The Hartree–Fock weight in PH₂⁻, from energy moments

PH₂⁻ lies in the yz plane, with z pointing from P along the bisector of its two equal bonds. It has P–H = 1.45 Å and ∠HPH = 91°. Ĥ is the Coulomb Hamiltonian of 8 electrons (10 more are frozen) in 6 orbitals: 4a₁² 2b₂² 5a₁² 2b₁² of Hartree–Fock (RHF) in aug-cc-pVDZ, and the 2 virtual combinations closest to the STO-3G space. Its rounded integrals define a finite-basis problem, not the continuum one. Energies are in mEh, with totals counted from E(RHF) = −341.877 Eh. The Fock levels are 4a₁ −557 (66% on P), 2b₂ −261 (62% on H), 5a₁ −166 (77% on P), 2b₁ −45, 3b₂ 626 (62% on P) and 6a₁ 715 (56% on P). Percentages are uncertified weights of orbitals on sets of like atoms and, below, of vectors in excitations i → a of the RHF determinant (only the largest are listed).

ψ is the lowest of 37 ¹A₁ states (in C₂v), with energy E₀. Bound w = |⟨Φ|ψ⟩|², for the RHF determinant Φ, from its Lanczos coefficients a_k (diagonal) and b_k, which encode its energy moments, and a sharp floor under the second level. Bounds are rounded outwards. Widths are taken from the printed bounds; other table entries, intermediate steps and diagnostics use unrounded values.

As exceptions, (V/D)², the share of the variance and the share of the slack come from the printed numbers.

The second ¹A₁ level (58% 5a₁ → 6a₁), rounded down, is β = 524. A verified Cholesky factorization of Ĥ − β plus a rank-one term proves that only ψ lies below it (this step needs the whole matrix, and is not timed below). So w is Φ's whole weight below 524. These are the heaviest excitations in ψ, each with the norm V and mean energy D of its part of ĤΦ, and the first-order weight (V/D)² (all uncertified):
excitation | coupling V | energy D | (V/D)² | weight in ψ
2b₂ 5a₁ → 3b₂ 6a₁ | 87 | 1195 | 0.0053 | 0.0062
2b₂² → 3b₂² | 81 | 1184 | 0.0047 | 0.0046
4a₁ 2b₂ → 3b₂ 6a₁ | 76 | 1627 | 0.0022 | 0.0030
5a₁² → 3b₂² | 57 | 1022 | 0.0031 | 0.0026
2b₂² → 6a₁² | 62 | 1286 | 0.0023 | 0.0022

Their V² make up 70% of the variance, b₁² = 195.94². With a₁ = 0, Cantelli's inequality gives w ≥ 524²/(524² + 195.94²) ≈ 0.877. Next, a₂ = 1339.66, so the Ritz values are 669.83 ∓ √(669.83² + 195.94²) = −28.07 and 1367.73. As E₀ is below the first, averaging (Ĥ − 1367.73)² in Φ gives w ≤ (195.94² + 1367.73²)/1395.80² ≈ 0.980 (Gauss). For the other side, the pivots of the Lanczos matrix minus β start from d₁ = −524, with d₂ = 1339.66 − 524 + 195.94²/524 = 888.9. Closing the chain with a* = β + b₂²/d₂ = 524 + 359.06²/888.9 = 669.0 makes β an eigenvalue, with the levels −32.3, 524 and 1517 (Gauss–Radau) and the lowest eigenvector (1, −0.1649, 0.0844). No spectrum with these moments has less weight below β (Chebyshev–Markov–Stieltjes), so w ≥ 1/(1 + 0.1649² + 0.0844²) ≈ 0.966.

Repeating this for 6 steps (0.3 ms to find a_k and b_k), the lowest levels also enclose E₀ (Lehmann, Ritz). The last column uses the uncertified w = 0.97657:
k | a_k | b_k | d_k | a* | E₀ ≥ | E₀ ≤ | w ≥ | w ≤ | width/(1 − w)
1 | 0 | 196 | −524 | 451 | −73.3 | 0 | 0.877 | 1 | 5.2
2 | 1340 | 359 | 889 | 669 | −32.4 | −28.0 | 0.966 | 0.980 | 0.60
3 | 1939 | 637 | 1270 | 844 | −29.91 | −29.44 | 0.9753 | 0.9772 | 0.081
4 | 2080 | 609 | 1236 | 824 | −29.654 | −29.606 | 0.97645 | 0.97671 | 0.011
5 | 1593 | 627 | 769 | 1035 | −29.6361 | −29.6285 | 0.976558 | 0.976609 | 0.0022
6 | 1482 | 609 | 447 | 1354 | −29.6347 | −29.6333 | 0.976568 | 0.976580 | 0.00051

At k = 3, 67% of the slack is in the lower bound, whose spectrum puts 0.0044 at 524. The true second level has 0.00035, and the heaviest excited levels have 0.0062 at 1050 (35% 5a₁² → 3b₂²), 0.0059 at 1177 (29% 2b₂ 5a₁ → 3b₂ 6a₁) and 0.0030 at 1314 (33% 5a₁² → 6a₁²), uncertified. Lowering β to 247 or 81 would leave w ≥ 0.9716 or 0.950. Knowing E₀ = −29.63 would give Eckart's w ≥ 524/553.63 ≈ 0.946, and Gordon's w ≤ 1/(1 + (29.63/195.94)²) ≈ 0.978, and then [0.9749, 0.9768] at k = 2, [0.97640, 0.97661] at k = 3 and [0.976556, 0.976577] at k = 4.

Varying ∠HPH, with new orbitals each time:
∠HPH | b₁ | a₂ | b₂ | β | w ≥ (Cantelli) | w at k = 2 | w later | heaviest excitation
91° | 196 | 1340 | 359 | 524 | 0.877 | [0.966, 0.980] | [0.9753, 0.9772] at k = 3 | 0.62% 2b₂ 5a₁ → 3b₂ 6a₁
120° | 197 | 1323 | 367 | 410 | 0.812 | [0.958, 0.980] | [0.9731, 0.9763] at k = 3 | 0.66% 2b₂ 5a₁ → 6a₁ 3b₂
140° | 200 | 1288 | 407 | 296 | 0.686 | [0.934, 0.978] | [0.9704, 0.9720] at k = 4 | 0.70% 2b₂ 5a₁ → 6a₁ 3b₂
160° | 204 | 1241 | 447 | 184 | 0.449 | [0.865, 0.976] | [0.9634, 0.9652] at k = 5 | 0.90% 2b₂² → 6a₁²